A trapped electron with 18 nuclei, in a field

An electron spin 1/2 has H = 300 Sᶻ + Σ A S·I (model values, MHz) with 6 × ²³Na (I = 3/2, A = 15) and 12 × ¹⁹F (I = 1/2, A = 1). Bound the lowest energy E at M = Sᶻ + Σ Iᶻ = −19/2, 1/2 and 15/2.

Bounds are rounded outwards (lower ones down, upper ones up), and the pieces' minima and the coefficients in Hψ/ψ are rounded down. Gains and percentages come from the printed bounds.

A star of bonds has no sign problem, so by Perron–Frobenius each group's total spin K is maximal in the lowest state, K = (9, 6). Give each a piece A S·K + βSᶻ − μm, with m = Sᶻ + Kᶻ. These sum to H − μM if Σβ = 300 + μ, and then E ≥ μM + the sum of their minima. Their lower Breit–Rabi levels are −A/4 − μm − ½√(A²(K+½)² + 2Aβm + β²), or AK/2 ± β/2 − μm in the stretched states m = ±(K+½). With μ = 0, β = (283, 17) gives E ≥ −211.452 − 11.633 = −223.085 at every M.

Barta's bound is E ≥ min Hψ/ψ for any ψ > 0, with the off-diagonal elements made negative. View a group as 2K qubits with n up, and take ψ = Π zⁿ. To the diagonal energy, flip-flops add −Σ|A|z(2K − n)/2 with the electron up, and −Σ|A|n/(2z) with it down.

M = −19/2. The basis state Sᶻ = −1/2, Kᶻ = (−3, −6) gives E ≤ −(300 − 15×3 − 1×6)/2 = −124.5. With μ = −8 the minima are:
  A = 15, β = 293.6, at m = −7/2: −3.75 − 28 − ½√(142.5² − 30828 + 293.6²) ≥ −169.300
  A = 1, β = −1.6, at m = −13/2 (stretched): 3 + 0.8 − 52 ≥ −48.200
So E ≥ −169.300 − 48.200 + 76 = −141.5. With z = (1.7, 0.044), Hψ/ψ is at least:
  electron up, Σn = 5: −150.264 + 20.25n₁ + 0.522n₂, least at (0, 5): −147.654
  electron down, Σn = 6: −79.5 − 11.912n₁ − 11.864n₂, least at (6, 0): −150.972
So E ≥ −150.972 by Barta. Diagonalizing 13 states certifies [−141.4969, −141.4968], with ⟨Kᶻ⟩ ≈ (−3.06, −6.00).

M = 1/2. The basis state Sᶻ = −1/2, Kᶻ = (7, −6) gives E ≤ −(300 + 15×7 − 1×6)/2 = −199.5. With μ = −5.5 the minima are:
  A = 15, β = 293, at m = 13/2: −3.75 + 35.75 − ½√(142.5² + 57135 + 293²) ≥ −170.046
  A = 1, β = 1.5, at m = −13/2 (stretched): 3 − 0.75 − 35.75 ≥ −33.500
So E ≥ −170.046 − 33.500 − 2.75 = −206.296. With z = (3.08, 1), Hψ/ψ is at least:
  electron up, Σn = 15: −342.3 + 30.6n₁ + n₂, least at (3, 12): −238.5
  electron down, Σn = 16: −79.5 − 9.936n₁ − n₂, least at (16, 0): −238.476
So E ≥ −238.5 by Barta. Diagonalizing 26 states certifies [−206.2890, −206.2889], with ⟨Kᶻ⟩ ≈ (6.98, −6.00).

M = 15/2. The basis state Sᶻ = −1/2, Kᶻ = (9, −1) gives E ≤ −(300 + 15×9 − 1×1)/2 = −217. With μ = −0.5 the minima are:
  A = 15, β = 260, at m = 17/2: −3.75 + 4.25 − ½√(142.5² + 66300 + 260²) ≥ −195.846
  A = 1, β = 39.5, at m = −1/2: −0.25 − 0.25 − ½√(6.5² − 39.5 + 39.5²) ≥ −20.268
So E ≥ −195.846 − 20.268 − 3.75 = −219.864. With z = (6.6, 110), Hψ/ψ is at least:
  electron up, Σn = 22: −1471.5 + 57n₁ + 55.5n₂, least at (10, 12): −235.5
  electron down, Σn = 23: −79.5 − 8.637n₁ − 0.505n₂, least at (18, 5): −237.491
So E ≥ −237.491 by Barta. Diagonalizing 17 states certifies [−219.39563, −219.39562], with ⟨Kᶻ⟩ ≈ (8.99, −1.00).

Each bound's distance from the upper end of E's enclosure, relative to that end's gain below the basis state. The last two bounds optimize a log ψ that is quadratic in the n's:
M | gain | pieces | Barta | quadratic, lower | quadratic, upper
−19/2 | 16.9968 | 0.019% | 56% | −141.4969 (<0.01%) | −141.4968 (<0.01%)
1/2 | 6.7889 | 0.10% | 474% | −206.2890 (<0.01%) | −206.2889 (<0.01%)
15/2 | 2.39562 | 20% | 755% | −220.37 (41%) | −219.39560 (<0.01%)